17 strictly correlated electrons in a harmonic dot

In the continuous plane, 17 electrons have the angle-averaged density ρ of oscillator orbitals of unit length. By radial nodes and angular momentum, the occupations are 2 in (0, 0), 4 in (0, 1), 2 in (1, 0), 4 in (0, 2), 4 in (1, 1) and 1 in (0, 3). Pairs at distance d repel with w = 1/d. V is the least mean repulsion of any plan, a joint distribution of the 17 positions with density ρ.

Bounds on V and on integrals are rounded outwards (lower ones down, upper ones up), and percentages come from the printed numbers unless stated otherwise. The tangent's constant term is rounded down.

For a closed-form bound, project each position stereographically to a unit vector X in three dimensions, with r = 1.3 on the equator. Then 1/d = cc′/|X − X′| for c² = 2.6/(1.69 + r²). By its tangent in |X − X′|² near 1.45², 1/|X − X′| is at least 0.7064 + 0.328 X·X′. The pair sums are squares of Σc and ΣcX less self-terms, and a mean square is at least the squared mean. With ∫ρc ≥ 14.06, ∫ρc² ≤ 12.30 and |∫ρcX| ≥ 0.62, this gives V ≥ ½[0.7064(14.06² − 12.30) + 0.328(0.62² − 12.30)] ≥ 63.5.

Upper bounds. The mean number N(r) within r is 1, 2, … at r = 0.482, 0.674, 0.828, 0.967, 1.10, 1.23, 1.35, 1.48, 1.60, 1.71, 1.83, 1.94, 2.07, 2.21, 2.37, 2.61. Cut ρ into 1700 thin annuli of equal weight, deal them into 100 equally likely configurations, optimize each one's angles and rotate it at random. Placing electrons at N(r) = t, 1 + t, 2 + t, … for 0 < t < 1 gives V ≤ 74.325, the zigzag t, 2 − t, 2 + t, 4 − t, 4 + t, … gives 74.247, and annealing the deal gives 74.164 (6 s).

Lower bounds. Suppose w ≥ g = u(r) + u(r′) + Σ_{l≤L} K_l(r, r′) cos lθ at all radii and mutual angles θ, where each kernel K_l is positive semidefinite. Summed over all pairs and self-pairs, its term is a sum of squared multipole moments, which average at least those of ρ (zero for l > 0). So V ≥ 16∫ρu + ½∬ρρK₀ − ½Σ∫ρK_l(r, r). A semidefinite program finds g in 20 radial splines, and interval arithmetic checks it everywhere, lowering it slightly where needed. Gaps to the best plan are relative to its repulsion:
L | unknowns | V ≥ | gap | time | g at r = r′ = 1.5
0 | 210 | 49.745 | 33% | 5 s | 0.333
1 | 420 | 64.162 | 13% | 7 s | 0.470 + 0.206 cos θ
2 | 630 | 69.790 | 5.9% | 7 s | 0.551 + 0.323 cos θ + 0.105 cos 2θ
3 | 840 | 72.266 | 2.6% | 5 s | 0.606 + 0.407 cos θ + 0.172 cos 2θ + 0.061 cos 3θ
4 | 1050 | 73.368 | 1.1% | 6 s | 0.644 + 0.465 cos θ + 0.220 cos 2θ + 0.098 cos 3θ + 0.034 cos 4θ
6 | 1470 | 74.035 | 0.17% | 10 s | 0.686 + 0.535 cos θ + 0.278 cos 2θ + 0.145 cos 3θ + 0.071 cos 4θ + 0.030 cos 5θ + 0.009 cos 6θ
8 | 1890 | 74.094 | 0.094% | 28 s | 0.697 + 0.554 cos θ + 0.294 cos 2θ + 0.159 cos 3θ + 0.082 cos 4θ + 0.039 cos 5θ + 0.016 cos 6θ + 0.005 cos 7θ + 0.001 cos 8θ
12 | 2730 | 74.095 | 0.093% | 48 s | 0.697 + 0.554 cos θ + 0.293 cos 2θ + 0.159 cos 3θ + 0.082 cos 4θ + 0.039 cos 5θ + 0.016 cos 6θ + 0.005 cos 7θ + 0.001 cos 8θ
Terms of g under 0.0005 in size are left out.

So 74.095 ≤ V ≤ 74.164. What follows is uncertified. In the best plan, multipole fluctuations account for 5% of the unrounded gap (l = 0), 6% (l = 1), 4% (l = 2), 8% (l = 3), 3% (l = 4) and 5% (l = 6). The rest is any other l, w − g on the plan's pairs, and discretization.

The bound's derivative approximates the Kantorovich potential v = δV/δρ; a trap −v would balance the repulsion. The last three columns are averages over the best plan, for an electron at r and for the count within r:
r | N(r) | ρ | v − v(3) | r² × outward force | distance to nearest neighbour | count's variance
0.22 | 0.20 | 1.3 | 7.03 | 0.03 | 0.85 | 0.2
0.38 | 0.61 | 1.4 | 6.90 | 0.16 | 0.86 | 0.2
0.73 | 2.35 | 1.4 | 6.34 | 1.11 | 0.91 | 0.4
0.98 | 4.10 | 1.2 | 5.74 | 2.53 | 0.90 | 0.4
1.2 | 5.78 | 1.0 | 5.12 | 4.27 | 0.92 | 0.7
1.4 | 7.37 | 0.92 | 4.50 | 6.32 | 0.94 | 0.4
1.6 | 9.04 | 0.85 | 3.85 | 8.58 | 1.0 | 0.8
1.8 | 10.77 | 0.77 | 3.17 | 10.93 | 1.1 | 0.7
2.1 | 13.25 | 0.57 | 2.20 | 13.51 | 1.1 | 0.6
2.3 | 14.60 | 0.41 | 1.62 | 14.80 | 1.2 | 1.0
2.8 | 16.48 | 0.11 | 0.394 | 16.43 | 1.4 | 0.2
3 | 16.76 | 0.052 | 0 | 16.72 | 1.6 | 0.2

How closely the rounded series for g follow w at r = r′ = 1.5 (rounded and not yet lowered, they can slightly exceed it):
θ | w | L = 1 | L = 2 | L = 4 | L = 12
15° | 2.554 | 0.669 | 0.954 | 1.370 | 1.648
30° | 1.288 | 0.648 | 0.883 | 1.140 | 1.228
45° | 0.871 | 0.616 | 0.779 | 0.870 | 0.871
60° | 0.667 | 0.573 | 0.660 | 0.652 | 0.665
75° | 0.548 | 0.523 | 0.544 | 0.522 | 0.548
90° | 0.471 | 0.470 | 0.446 | 0.458 | 0.471
105° | 0.420 | 0.417 | 0.376 | 0.419 | 0.420
120° | 0.385 | 0.367 | 0.337 | 0.383 | 0.385
150° | 0.345 | 0.292 | 0.324 | 0.334 | 0.344
180° | 0.333 | 0.264 | 0.333 | 0.335 | 0.332

Each program's dual is a relaxed pair distribution. In any plan 17 + 2⟨Σ_{i<j} cos lθ⟩ is a mean square, but these distributions need to keep it nonnegative only for l ≤ L:
l | L = 1 | L = 2 | L = 4 | L = 12 | plan
1 | 0.1 | 0.2 | 0.2 | 0.1 | 0.1
2 | −247 | 0.7 | 1.1 | 1.4 | 1.6
3 | 64 | −234 | 0.4 | 1.9 | 1.0
4 | 266 | 78 | 6 | 0.9 | 1.2
5 | −57 | 40 | −184 | 9 | 6
6 | −208 | 230 | 98 | 15 | 13